The spin of seven strongly repelling electrons on an eight-dot piece of the triangular lattice

The dots, with one orbital each, lie on a triangular grid:

 1   2   3
   4   5
 6   7   8

The 13 nearest-neighbour bonds are 1–2–3, 4–5, 6–7–8, 1–4, 2–4, 2–5, 3–5, 4–6, 4–7, 5–7 and 5–8. The Hamiltonian is H = −t Σ hᵢⱼ + U Σ nᵢ↑nᵢ↓, where hᵢⱼ = Σσ (c†ᵢσ cⱼσ + h.c.) hops along a bond. Here t = 1, so energies are in units of t.

This finite Hubbard model holds seven electrons, and E(S) is its lowest energy with total spin S. Which spin does the ground state have at large U, and from which U on can that be proved?

Each U that suffices for the proof is rounded up, as are bounds marked ≤. Ratios come from the printed numbers.

The one-electron levels are −3.64575, −1.41421, −1, 0, 1, 1.41421, 1.64575 and 2. The fully polarized state fills the lowest seven, for an energy of −2.0000 at any U. There is one hole, and the product of the matrix elements −t is negative around the loop through dots 1, 2 and 4, so Nagaoka's sign condition fails. Let T be the hopping, P project on states with no doubly occupied dot, and Q = 1 − P. At U = ∞ only PTP is left.

S | multiplets in P | in Q | lowest of T | lowest of PTP
1/2 | 112 | 2240 | −12.1199 | −3.04013
3/2 | 112 | 1232 | −10.1199 | −2.99759
5/2 | 48 | 168 | −7.2915 | −2.76274
7/2 | 8 | 0 | −2.0000 | −2.00000

The doublet wins at U = ∞, and since that state feels no repulsion, its energy E* ≈ −3.04013 is an upper bound at every U. For another spin, let γ be the height of PTP above E*, and κ the depth of T below E*, so that Q(H − E*)Q ≥ U − κ. With B = QTP, the Schur complement shows that this spin lies above E* once U > κ + ‖B(PTP − E*)⁻¹B†‖, and more crudely once U > κ + ‖B‖²/γ. For S = 3/2 the crude value is about 7.0798 + 23.93/0.04254. Keeping all of QHQ gives the exact U at which the spin passes E*. Each value is rounded up and verified (1.9 s in all), and covers every larger U. S = 7/2 has no states in Q, and stays above E*.

S | κ | γ | ‖B‖² | U that suffices: crude | with the resolvent | with all of QHQ
3/2 | 7.0798 | 0.04254 | 23.93 | 570 | 558 | 550
5/2 | 4.2514 | 0.27739 | 16.53 | 63.9 | 62.1 | 56.6

So the ground state is a doublet for every U ≥ 550. The crude test asks for 1.04 times that, and the resolvent for 1.01 times. The doublet's own energy is lower at finite U, and an upper bound found at one U holds for all smaller U. Using it in place of E* extends the proof a step at a time.

from U | E(1/2) ≤ | first other spin to reach it | proved down to U
550 | −3.0879 | 3/2 | 259
259 | −3.1417 | 3/2 | 162
162 | −3.2024 | 3/2 | 114
114 | −3.2706 | 3/2 | 85
85 | −3.3488 | 3/2 | 65.8
65.8 | −3.4383 | 3/2 | 52.3
52.3 | −3.5400 | 3/2 | 42.3
42.3 | −3.6565 | 3/2 | 34.6

Together these prove S = 1/2 for all U ≥ 34.6, where we stop. Uncertified values of E(S) − E*, for the spins that depend on U, are:

U | S = 1/2 | S = 3/2 | S = 5/2
10 | −2.407 | −2.002 | −1.100
20 | −1.275 | −1.065 | −0.473
50 | −0.523 | −0.417 | −0.035
100 | −0.263 | −0.190 | 0.119
200 | −0.132 | −0.074 | 0.198
500 | −0.053 | −0.004 | 0.246
1000 | −0.026 | 0.019 | 0.261

Other electron numbers N < 8 go the same way.

N | E* | other S | κ | γ | ‖B‖² | U with the resolvent | with all of QHQ
2 | −6.0183 (S = 0) | 1 | −0.9583 | 0.9583 | 0.00 | 0 | 0
3 | −6.6688 (S = 1/2) | 3/2 | −0.6088 | 0.6088 | 0.00 | 0 | 0
4 | −6.8198 (S = 1) | 0 | 3.3001 | 0.0158 | 23.99 | 915 | 908
4 | the same | 2 | −0.7598 | 0.7598 | 0.00 | 0 | 0
5 | −6.2817 (S = 3/2) | 1/2 | 4.8382 | 0.0686 | 24.39 | 288 | 281
5 | the same | 5/2 | −1.2217 | 1.2217 | 0.00 | 0 | 0
6 | −5.2208 (S = 0) | 1 | 5.8991 | 0.1071 | 24.51 | 222 | 214
6 | the same | 2 | 3.4849 | 0.5055 | 17.66 | 36.9 | 31.2
6 | the same | 3 | −1.5751 | 1.5751 | 0.00 | 0 | 0